One qubit and two modes with transverse and tilted coupling

With Pauli matrices X, Y, Z and untruncated oscillators a and b, in units of a's quantum,
H = 0.25Z + a†a + 2b†b + 0.6X(a + a†) + (0.8X + 0.4Z)(b + b†).
Bound the ground energy E from below, by sums of squares and by constraints on the ground state's moments.

Bounds are rounded outwards (lower ones down, upper ones up). Gaps and percentages come from the printed numbers, unless stated otherwise.

H is real. A Ritz state with up to 10 quanta gives E ≤ −0.86032112, which is S ≈ 0.610 below the uncoupled level at −0.250. Dropping the squares A†A with A = 0.6X + a and 2A†A with A = 0.4X + 0.2Z + b leaves −0.76 + 0.25Z, so E ≥ −1.0100, a gap of 0.25 S.

Any other squares A†A may be dropped too, if what remains acts on the qubit alone. Letting A combine a, a†, b, b† and qubit operators of the same symmetry gives −0.9109, closing 66% of that gap. Further terms in A, the best pair first, with the runners-up in brackets:
Za and Za†: −0.8892, 81% closed (in their place, the pair with iYa would reach about −0.8956 and that with iYb −0.8956).
Xb and Xb†: −0.8734, 91% closed (in their place, the pair with iYa would reach about −0.8760 and that with iYb −0.8774).
Xa and Xa†: −0.8688, 94% closed (in their place, the pair with Zb would reach about −0.8690 and that with iYb −0.8720).
Zb and Zb†: −0.8671, 95% closed (in their place, the pair with iYb would reach about −0.8677 and that with iYa −0.8679).

Pruned and rounded, such a certificate is H = R + Σ Qᵢⱼvᵢ†vⱼ, with Q positive semidefinite and given by its lower triangle:
v = (1, X, iY, b, b†, Za, Za†, Xb, Xb†),
Q = [0.27; −0.004, 0.113; −0.12, −0.125, 0.454; 0.001, 0.044, −0.027, 0.022; 0.001, 0.044, −0.027, 0.019, 0.021; 0.027, −0.055, 0.537, 0.023, 0.023, 0.967; −0.027, −0.055, 0.063, −0.023, −0.023, 0, 0.033; 0.721, −0.02, −0.355, −0.004, −0.004, −0.007, −0.065, 1.949; −0.009, 0.018, −0.045, 0.004, 0.004, −0.065, −0.007, −0.019, 0.008].
Expanding reproduces H's terms with oscillators, for example:
Xa: 0.537 + 0.063 = 0.6
Xb: 0.721 − 0.009 + 0.044 + 0.044 = 0.8
Zb: 0.355 + 0.045 = 0.4
a†a: 0.967 + 0.033 = 1
b†b: 0.022 + 0.021 + 1.949 + 0.008 = 2
b: 0.001 + 0.001 − 0.02 + 0.018 = 0
iYa: 0.055 − 0.055 = 0
Za: 0.027 − 0.027 = 0
iYb: 0.027 − 0.027 = 0
b²: 0.019 − 0.019 = 0
What remains is R = −0.899, so E ≥ −0.899. This short version closes 74% of the first gap.

Allowing every A that is linear in the oscillators is the same as minimizing ⟨H⟩ over moments of degree 2 with all ⟨A†A⟩ ≥ 0, and gives −0.8671. An eigenstate also has ⟨[H, O]⟩ = 0, which that optimum violates. Of the most violated cases, these four gain most, with shares from unrounded bounds:
[H, Xa] = −0.6 − Xa + 0.5iYa + 0.8i(Yab + Yb†a) has the mean 0.017. Imposed alone, it closes 3.1% of what is left.
[H, Xb] = −0.8 + 0.4iY − 2Xb + 0.5iYb + 0.8i(Yb² + Yb†b) has the mean 0.017. Imposed alone, it closes 1.6% of what is left.
[H, Za] = −0.6iY − Za − 1.2i(Ya² + Ya†a) − 1.6i(Yab + Yb†a) has the mean 0.016. Imposed alone, it closes 1.1% of what is left.
[H, iYa] = −0.6Z + 0.5Xa − iYa − 1.2(Za² + Za†a) + 0.8(Xab + Xb†a) − 1.6(Zab + Zb†a) has the mean 0.024. Imposed alone, it closes under 1% of what is left.
A ground state has ⟨O†[H, O]⟩ ≥ 0 as well, since O cannot lower its energy. The cases that limit the fourth moments are
O = a²: ⟨1.2Xa†²a + 2a†²a²⟩ ≤ 0.
O = ab: ⟨0.8Xa†b†a + 0.4Za†b†a + 0.6Xa†b†b + 3a†b†ab⟩ ≤ 0.
O = b²: ⟨1.6Xb†²b + 0.8Zb†²b + 4b†²b²⟩ ≤ 0.

In the table O runs over the products whose commutator fits the degree, and ⟨Oᵢ†[H, Oⱼ]⟩ is a positive matrix.
constraints | moments | lower bound | gap/S | time
degree 2: squares | 32 | −0.8671 | 0.011 | 20 ms
and [H, O] | 32 | −0.8657 | 0.0088 | 20 ms
and O†[H, O] | 32 | −0.8657 | 0.0088 | 20 ms
degree 4: squares alone | 145 | −0.8671 | 0.011 | 80 ms
and O†[H, O] for O = a², ab, b² | 145 | −0.86047 | 2.4e-4 | 70 ms
and [H, O] | 145 | −0.860420 | 1.6e-4 | 80 ms
and O†[H, O] | 145 | −0.86032170 | 9.5e-7 | 0.2 s
Squares of degree 4 alone gain nothing, as their quartic terms cannot cancel. The solver's residuals are bounded with the ground state's ‖aᵏψ‖ ≤ 0.6ᵏ and ‖bᵏψ‖ ≤ 0.6ᵏ, which follow from taking those powers for O. Maximizing ⟨H⟩ under the last row's constraints gives E ≤ −0.860226 with no trial state.

With ⟨H⟩ held below the Ritz bound, the sixth row encloses these moments of the equal mixture of ground states:
moment | first row's optimum (uncertified) | proved
⟨Z⟩ | −0.576 | [−0.5699, −0.5692]
⟨Xa⟩ | −0.486 | [−0.4711, −0.4709]
⟨Xb⟩ | −0.375 | [−0.3692, −0.3689]
⟨Zb⟩ | −0.172 | [−0.1720, −0.1714]
⟨a²⟩ | 0.292 | [0.2825, 0.2827]
⟨a†a⟩ | 0.252 | [0.2372, 0.2375]
⟨b†b⟩ | 0.173 | [0.1687, 0.1691]